Bose–Hubbard model on the two-sublattice square lattice at filling 1/2

Each site of the infinite two-sublattice square lattice (A and B sites alternate as on a chessboard) holds any number of bosons, n = b†b. An A site (1/2 of all) has 4 neighbours, and a B site has 4 neighbours.
H = −Σ_⟨ij⟩ K_ij + Σ u_i, with K_ij = b_i†b_j + h.c. and u = 10n(n − 1), to which B sites add 8n.
Bound e, the lowest energy per site at mean density ⟨n⟩ = 1/2.

Bounds and percentage ranges are rounded outwards (lower ends down, upper ends up). Gaps and other percentages come from the printed numbers.

Anderson's bound writes H as a sum of overlapping cluster Hamiltonians h, each at least its lowest level. Single bonds need no chemical potential here. Each h conserves N = Σ n, so small N can be diagonalized (levels at or near the minimum are rounded down, to certified floors). For the tail of large N, h is bounded by a sum of one-site floors, since ±K_ij ≤ n_i + n_j.
A bond, from A to B, has h = −K₁₂ + ¼u₁ + ¼u₂. On |0, 2⟩, |1, 1⟩, |2, 0⟩ it is [9, −√2, 0; −√2, 2, −√2; 0, −√2, 5]. For N = 0…2 the lowest levels are 0, −0.4143, 1.215. For whole n the floor is 2.5n² − 3.5n ≥ n − 2 on A and 2.5n² − 1.5n ≥ n on B, so h ≥ N − 2, which is at least 0 from N = 2 on. So e ≥ 2 × (−0.4143) ≥ −0.829.

For the star of bonds around a B site, let h be u − 0.89n at the centre, plus the mean of u − 0.89n − 4K over its 4 neighbours. For N = 0…5 the lowest levels are 0, −0.733, −1.239, −1.5122, −1.5123, 1.577. For whole n the floor is 10n² − 6.89n ≥ 4n − 0.89 on the centre and 2.5n² − 3.7225n ≥ 4n − 5.445 on each of 4 tips, so h ≥ 4N − 22.67, which is at least 1.33 from N = 6 on. The stars add up to H with u replaced by u − 0.89n, so e ≥ 0.445 + 1/2 × (−1.5123) ≥ −0.312.

Trial states bound e from above. The best Gutzwiller product of one-site states that was found has probabilities P(0), P(1), … ≈ 0.098, 0.894, 0.008, <0.001, … with |⟨b⟩| = 0.42 on A, and 0.910, 0.089, 0.001, <0.001, … with |⟨b⟩| = 0.29 on B. From its unrounded amplitudes, on-site energy 0.448 and hopping −0.492 give e ≤ −0.044. Products of clusters of 2 sites, holding 1/4 of the bonds, give −0.083. Those of 4 sites, holding 1/2 of the bonds, give −0.130.

In the table, a cluster's bonds first have equal weights within a class, each with its share of its ends. Then each u, n and bond gets its own weight. The chemical potential is optimized for every entry. Sectors up to the listed N are certified one by one, on symmetric states, which hold the lowest level by Perron–Frobenius. A double star is a bond and every bond that touches it. 'With all neighbours' adds every adjacent site, and all bonds among them. An asterisk means that the tail's floor is reached, so a higher N could do better. Gaps from the reweighted bounds to −0.130 are relative to T = 0.414, the size of the hopping energy in the cluster product.
clusters | sites | N ≤ | states in the largest sector | e ≥ (equal) | e ≥ (reweighted) | gap | seconds
bonds | 2 | 24 | 25 | −0.829 | −0.829 | 169% | 0.1
4-rings | 4 | 6 | 30 | −0.502 | −0.502 | 90% | 0.04
stars | 5, 5 | 7 | 38 | −0.399 | −0.312 | 44% | 0.1
two 4-rings on one bond | 6 | 8 | 671 | −0.426 | −0.378 | 60% | 0.4
double stars | 8 | 10 | 1870 | −0.377 | −0.309* | 43% | 0.8
bonds with all neighbours | 8 | 10 | 10256 | −0.380 | −0.309* | 43% | 6

For the bonds with all neighbours, leaving the weights of n, of u or of the bonds unoptimized gives −0.310, −0.315 or −0.364. With all weights free, also making equivalent sites agree on every P(n) up to n = 4 adds nothing visible. Thus −0.309 ≤ e ≤ −0.130, and the Gutzwiller bound is too high by 20% to 65% of T.

With the hopping scaled by s, using reweighted bonds with all neighbours:
s | e ≥ | Gutzwiller e ≤ | its largest |⟨b⟩|
1/4 | −0.016 | 0.001 | 0
1/2 | −0.067 | 0.001 | 0
3/4 | −0.160 | 0.001 | <0.01
5/4 | −0.525 (limited by the tail) | −0.226 | 0.57
3/2 | −0.807 | −0.493 | 0.63
2 | −1.522 | −1.166 | 0.69
As e is concave in s, the true hopping energy at s = 1 is at least (−0.807 + 0.13)/0.5 = −1.354 and at most (−0.13 + 0.016)/0.75 = −0.152.